Casimir inequalities for the spin-(1, 3/2) Heisenberg comb

Each cell n ∈ ℤ has spins aₙ and bₙ of lengths 1 and 3/2 (ħ = 1), and

H = Σₙ [2 aₙ·aₙ₊₁ + 3 aₙ·bₙ].

Bound the ground-state energy per cell, e, in exact rationals by adding angular momenta.

Bounds and percentage ranges are rounded outwards (lower ends down, upper ends up), but a fraction's decimal after ≈ is rounded to the nearest. The gap and percentages come from the printed bounds.

Averaged over n, let x = ⟨aₙ·aₙ₊₁⟩ and y = ⟨aₙ·bₙ⟩, so that e = 2x + 3y. A block here is two groups of spins, with one coupling inside each and one between them. The pairs in a group of total length A add up to [A(A + 1) − Σs(s + 1)]/2, and groups of lengths A ≥ B have a scalar product in [−B(A + 1), AB]. A block's lowest level is a linear inequality on the means, and a linear program combines these.

Single bonds give x ≥ −2 and y ≥ −5/2, so e ≥ −4 − 15/2 = −23/2 = −11.5.

Blocks of three spins:
- a₁·(b₁ + a₂) ≥ −1×(5/2 + 1), so x + y ≥ −7/2 (the last optimum had −9/2).
Then e = 2(x + y) + y ≥ −7 − 5/2 = −19/2 = −9.5. An optimal point is x = −1, y = −5/2. Such blocks of four, five or six gain nothing in x and y alone.

All two-group blocks of up to six among seven consecutive spins (ordered a₁, b₁, a₂, …), with 10 unknowns, stay at −19/2.

From above, take products of blocks in which two groups at full length are coupled to their least total spin. The projection theorem gives the moments, and a bond between blocks has their product. Periods of 1, 2, 3 and 4 cells were searched.
- Single spins, repeated every two cells: point a₁, b₂ up and b₁, a₂ down. Then x = −1 and y = −3/2, so e ≤ −13/2 = −6.5.
- Pairs, repeated every two cells: couple b₁ with a₁ to total spin ½, pointing up, so that ⟨a₁·b₁⟩ = −5/2, ⟨bᶻ₁⟩ = 5/6 and ⟨aᶻ₁⟩ = −1/3; likewise b₂ with a₂, pointing down. Then x = −1/9 and y = −5/2, so e ≤ −139/18 ≈ −7.7222.
- Up to five spins: nothing lower was found.

Numerically, locally translation-invariant density matrices on 7 spins certify e ≥ −8.675 (2 s for the best cluster tried), and a matrix-product state of bond dimension 32 certifies e ≤ −8.589 (1 s). The gap between the rational bounds −19/2 and −139/18 is 1.78, about 21% of |e| ≈ 8.589. By the numerical bounds, the rational lower bound's own error is 46 to 52% of that gap.

The matrix-product state has x = −0.8346 and y = −2.3068 (uncertified). Its excess over −19/2 is the sum of each inequality's slack times its multiplier:

inequality | slack | multiplier | product
x + y ≥ −7/2 | 0.3586 | 2 | 0.7172
y ≥ −5/2 | 0.1932 | 1 | 0.1932

These products, from the rounded means, add up to 0.9104.

With coupling J on the y bonds, e = 2x + Jy. Other blocks then matter too:
- a₂·(a₁ + a₃) ≥ −1×(2 + 1), so x ≥ −3/2.
- a₂·(a₁ + b₂ + a₃) ≥ −1×(7/2 + 1), so 2x + y ≥ −9/2.

J | optimal x, y | e ≥
0 to 1 | −3/2, −3/2 | −3 − (3/2)J
1 to 8 | −1, −5/2 | −2 − (5/2)J